Three Coulomb attractions of strengths 3, 3 and 4 between masses 2, 2 and 3

In the 3D continuum (ħ = 1), three particles with masses 2, 2 and 3 have
H = p₁²/4 + p₂²/4 + p₃²/6 − 3/r₁₂ − 3/r₁₃ − 4/r₂₃.
E is the bottom of the spectrum at zero total momentum, with no exchange symmetry imposed.

Final and intermediate bounds are rounded outwards (lower ones down, upper ones up), with their coefficients rounded in the safe direction and the minima after the result to the nearest. Gaps come from the printed bounds.

1. Pairs. If the momentum k is conjugate to a separation r, then ak² − g/r is a hydrogen atom, so at least −g²/(4a). A sum of such terms is at least the sum of their minima. If each particle splits its kinetic energy equally among its pairs, they get a = 1/4, 5/24, 5/24, and E ≥ −(9/(1/4) + 9/(5/24) + 16/(5/24))/4 = −39.

2. Pairs at zero total momentum. Each of these momenta is conjugate to its pair's separation, and is squared using p₁ + p₂ + p₃ = 0:
k₁₂ = 0.57p₁ − 0.43p₂, k₁₂² = 0.57p₁² + 0.43p₂² − 0.2451p₃²
k₁₃ = 2p₁/3 − p₃/3, k₁₃² = 2p₁²/3 − 2p₂²/9 + p₃²/3
k₂₃ = 0.56p₂ − 0.44p₃, k₂₃² = −0.2464p₁² + 0.56p₂² + 0.44p₃²
The kinetic energy is at least 0.278k₁₂² + 0.26k₁₃² + 0.336k₂₃², term by term:
p₁²: 0.57·0.278 + (2/3)·0.26 − 0.2464·0.336 ≤ 1/4
p₂²: 0.43·0.278 − (2/9)·0.26 + 0.56·0.336 ≤ 1/4
p₃²: −0.2451·0.278 + (1/3)·0.26 + 0.44·0.336 ≤ 1/6
So E ≥ −(9/0.278 + 9/0.26 + 16/0.336)/4 ≥ −28.66.

3. Local energy. The positive ψ = exp(−3r₁₂ − 3.6r₁₃ − 4.8r₂₃) cancels every 1/r, and by Barta's inequality E is at least the least value of
Hψ/ψ = −9/2 − 5.4 − 9.6 − 5.4·cos θ₁ − 7.2·cos θ₂ − 5.76·cos θ₃,
where θᵢ is the triangle's angle at i. With unit vectors eᵢ along the opposite sides, taken round the triangle, Σ wᵢ cos θᵢ = w₁w₂w₃(Σ 1/wᵢ² − |Σ eᵢ/wᵢ|²)/2. Dropping the square leaves (7.2·5.76/5.4 + 7.2·5.4/5.76 + 5.76·5.4/7.2)/2 = 75/8. So E ≥ −28.88.

4. A trial state. Any state's mean energy bounds E from above. Put r₁₂ = x + y, r₁₃ = x + z, r₂₃ = y + z, with volume r₁₂r₁₃r₂₃ dx dy dz. For the weight exp(−αx − βy − γz), let Π = αβγ. In units of 1/Π³, the overlap (the integral of 1) is 2(α + β + γ)(αβ + αγ + βγ) − 4Π, and the integral of 1/r₁₂ is 2α²β² + (α + β + γ)Π. By parts, ψ = e^(−F) has ⟨p²⟩ = ⟨∇²F⟩/2. Take ψ = exp(−3r₁₂/2 − 2r₁₃ − 5r₂₃/2).
ψ² has (α, β, γ) = (7, 8, 9), Π = 504 and overlap 2·24·191 − 4·504 = 7152. 1/r₁₂ gives 2·56² + 12096 = 18368, 1/r₁₃ gives 2·63² + 12096 = 20034 and 1/r₂₃ gives 2·72² + 12096 = 22464.
Then p₁² gives (3/2)·18368 + 2·20034 = 67620, p₂² gives (3/2)·18368 + (5/2)·22464 = 83712 and p₃² gives 2·20034 + (5/2)·22464 = 96228. The kinetic energy is (1/4)·67620 + (1/4)·83712 + (1/6)·96228 = 53871 and the net attraction is 3·18368 + 3·20034 + 4·22464 = 205062.
Multiplying the exponents by λ gives ⟨H⟩ ≤ 7.5323λ² − 28.671λ. At λ ≈ 1.903, E ≤ −28.671²/(4·7.5323) ≤ −27.28.

Result: −28.66 ≤ E ≤ −27.28. Relative to the trial state's total binding, 27.28, the gaps are 43.0% (equal shares), 5.1% (tuned shares) and 5.9% (local energy). A large basis gives −27.30 (uncertified), 1.36 above the lower bound and 0.02 below the upper.

Since ⟨k²⟩ ≥ ⟨1/r⟩², step 2 also shows that the true ground state has Σ a(⟨1/r⟩ − g/(2a))² ≤ 28.66 − 27.28 = 1.38. Hence
⟨1/r₁₂⟩ lies within √(1.38/0.278) of 3/(2·0.278), so between 3.16 and 7.63; the trial state has 4.89.
⟨1/r₁₃⟩ lies within √(1.38/0.26) of 3/(2·0.26), so between 3.46 and 8.08; the trial state has 5.33.
⟨1/r₂₃⟩ lies within √(1.38/0.336) of 4/(2·0.336), so between 3.92 and 7.98; the trial state has 5.98.

Second case. Three particles with masses 2, 2 and 3 have
H = p₁²/4 + p₂²/4 + p₃²/6 − 4/r₁₂ − 1/r₁₃ − 1/r₂₃.

1. Pairs. If each particle splits its kinetic energy equally among its pairs, they get a = 1/4, 5/24, 5/24, and E ≥ −(16/(1/4) + 2/(5/24))/4 = −18.4.

2. Pairs at zero total momentum.
k₁₂ = p₁/2 − p₂/2, k₁₂² = p₁²/2 + p₂²/2 − p₃²/4
k₁₃ = p₁/4 − 3p₃/4, k₁₃² = p₁²/4 − 3p₂²/16 + 3p₃²/4
k₂₃ = p₂/4 − 3p₃/4, k₂₃² = −3p₁²/16 + p₂²/4 + 3p₃²/4
The kinetic energy is at least 10k₁₂²/21 + 4k₁₃²/21 + 4k₂₃²/21, term by term:
p₁²: (1/2)(10/21) + (1/4)(4/21) − (3/16)(4/21) = 1/4
p₂²: (1/2)(10/21) − (3/16)(4/21) + (1/4)(4/21) = 1/4
p₃²: −(1/4)(10/21) + (3/4)(4/21) + (3/4)(4/21) = 1/6
So E ≥ −(16/(10/21) + 2/(4/21))/4 = −11.025.

3. Local energy. The positive ψ = exp(−4r₁₂ − 1.2r₁₃ − 1.2r₂₃) cancels every 1/r, and by Barta's inequality E is at least the least value of
Hψ/ψ = −8 − 0.6 − 0.6 − 2.4·cos θ₁ − 2.4·cos θ₂ − 0.48·cos θ₃,
where θᵢ is the triangle's angle at i. With unit vectors eᵢ along the opposite sides, taken round the triangle, Σ wᵢ cos θᵢ = w₁w₂w₃(Σ 1/wᵢ² − |Σ eᵢ/wᵢ|²)/2. Here that vector's length is at least 25/12 − 5/12 − 5/12 ≥ 0, so the cosine terms are largest on a line with particle 3 in the middle, where they give 2.4 + 2.4 − 0.48 = 4.32. So E ≥ −13.52.

4. A trial state. Take ψ = exp(−5r₁₂/2 − r₁₃ − r₂₃).
ψ² has (α, β, γ) = (7, 7, 4), Π = 196 and overlap 2·18·105 − 4·196 = 2996. 1/r₁₂ gives 2·49² + 3528 = 8330, 1/r₁₃ gives 2·28² + 3528 = 5096 and 1/r₂₃ gives 2·28² + 3528 = 5096.
Then p₁² gives (5/2)·8330 + 5096 = 25921, p₂² gives (5/2)·8330 + 5096 = 25921 and p₃² gives 5096 + 5096 = 10192. The kinetic energy is (1/4)·25921 + (1/4)·25921 + (1/6)·10192 = 87955/6 and the net attraction is 4·8330 + 5096 + 5096 = 43512.
Multiplying the exponents by λ gives ⟨H⟩ ≤ 4.89292λ² − 14.5233λ. At λ ≈ 1.484, E ≤ −14.5233²/(4·4.89292) ≤ −10.777.

Result: −11.025 ≤ E ≤ −10.777. Relative to the trial state's total binding, 10.777, the gaps are 70.7% (equal shares), 2.3% (tuned shares) and 25.5% (local energy). A large basis gives −10.799 (uncertified).

In the trial state at λ = 1.484, ⟨p₁²⟩ ≈ 19.0536, ⟨p₂²⟩ ≈ 19.0536 and ⟨p₃²⟩ ≈ 7.49179. The pair terms of step 2 then average:
12: (10/21)·17.1807 − 4·4.12607 ≈ −8.323, against the minimum −8.400
13: (4/21)·6.80969 − 2.52419 ≈ −1.227, against the minimum −1.312
23: (4/21)·6.80969 − 2.52419 ≈ −1.227, against the minimum −1.312

Third case. Three particles with masses 2, 2 and 3 have
H = p₁²/4 + p₂²/4 + p₃²/6 − 4/r₁₂ − 1/r₁₃ − 3/r₂₃.

1. Pairs. If each particle splits its kinetic energy equally among its pairs, they get a = 1/4, 5/24, 5/24, and E ≥ −(16/(1/4) + 1/(5/24) + 9/(5/24))/4 = −28.

2. Pairs at zero total momentum.
k₁₂ = 5p₁/8 − 3p₂/8, k₁₂² = 5p₁²/8 + 3p₂²/8 − 15p₃²/64
k₁₃ = p₁/2 − p₃/2, k₁₃² = p₁²/2 − p₂²/4 + p₃²/2
k₂₃ = 3p₂/8 − 5p₃/8, k₂₃² = −15p₁²/64 + 3p₂²/8 + 5p₃²/8
The kinetic energy is at least 0.423k₁₂² + 0.124k₁₃² + 0.326k₂₃², term by term:
p₁²: (5/8)·0.423 + (1/2)·0.124 − (15/64)·0.326 ≤ 1/4
p₂²: (3/8)·0.423 − (1/4)·0.124 + (3/8)·0.326 ≤ 1/4
p₃²: −(15/64)·0.423 + (1/2)·0.124 + (5/8)·0.326 ≤ 1/6
So E ≥ −(16/0.423 + 1/0.124 + 9/0.326)/4 ≥ −18.38.

3. Local energy. The positive ψ = exp(−4r₁₂ − 1.2r₁₃ − 3.6r₂₃) cancels every 1/r, and by Barta's inequality E is at least the least value of
Hψ/ψ = −8 − 0.6 − 5.4 − 2.4·cos θ₁ − 7.2·cos θ₂ − 1.44·cos θ₃,
where θᵢ is the triangle's angle at i. With unit vectors eᵢ along the opposite sides, taken round the triangle, Σ wᵢ cos θᵢ = w₁w₂w₃(Σ 1/wᵢ² − |Σ eᵢ/wᵢ|²)/2. Here that vector's length is at least 25/36 − 5/36 − 5/12 ≥ 0, so the cosine terms are largest on a line with particle 3 in the middle, where they give 7.2 + 2.4 − 1.44 = 8.16. So E ≥ −22.16.

4. A trial state. Take ψ = exp(−5r₁₂/2 − 3r₁₃/2 − 5r₂₃/2).
ψ² has (α, β, γ) = (8, 10, 8), Π = 640 and overlap 2·26·224 − 4·640 = 9088. 1/r₁₂ gives 2·80² + 16640 = 29440, 1/r₁₃ gives 2·64² + 16640 = 24832 and 1/r₂₃ gives 2·80² + 16640 = 29440.
Then p₁² gives (5/2)·29440 + (3/2)·24832 = 110848, p₂² gives (5/2)·29440 + (5/2)·29440 = 147200 and p₃² gives (3/2)·24832 + (5/2)·29440 = 110848. The kinetic energy is (1/4)·110848 + (1/4)·147200 + (1/6)·110848 = 248960/3 and the net attraction is 4·29440 + 24832 + 3·29440 = 230912.
Multiplying the exponents by λ gives ⟨H⟩ ≤ 9.1315λ² − 25.408λ. At λ ≈ 1.391, E ≤ −25.408²/(4·9.1315) ≤ −17.67.

Result: −18.38 ≤ E ≤ −17.67. Relative to the trial state's total binding, 17.67, the gaps are 58.5% (equal shares), 4.0% (tuned shares) and 25.4% (local energy). A large basis gives −17.74 (uncertified).

In the trial state at λ = 1.391, ⟨p₁²⟩ ≈ 23.600, ⟨p₂²⟩ ≈ 31.340 and ⟨p₃²⟩ ≈ 23.600. The pair terms of step 2 then average:
12: 0.423·20.971 − 4·4.5061 ≈ −9.15, against the minimum −9.46
13: 0.124·15.765 − 3.8008 ≈ −1.85, against the minimum −2.02
23: 0.326·20.971 − 3·4.5061 ≈ −6.68, against the minimum −6.90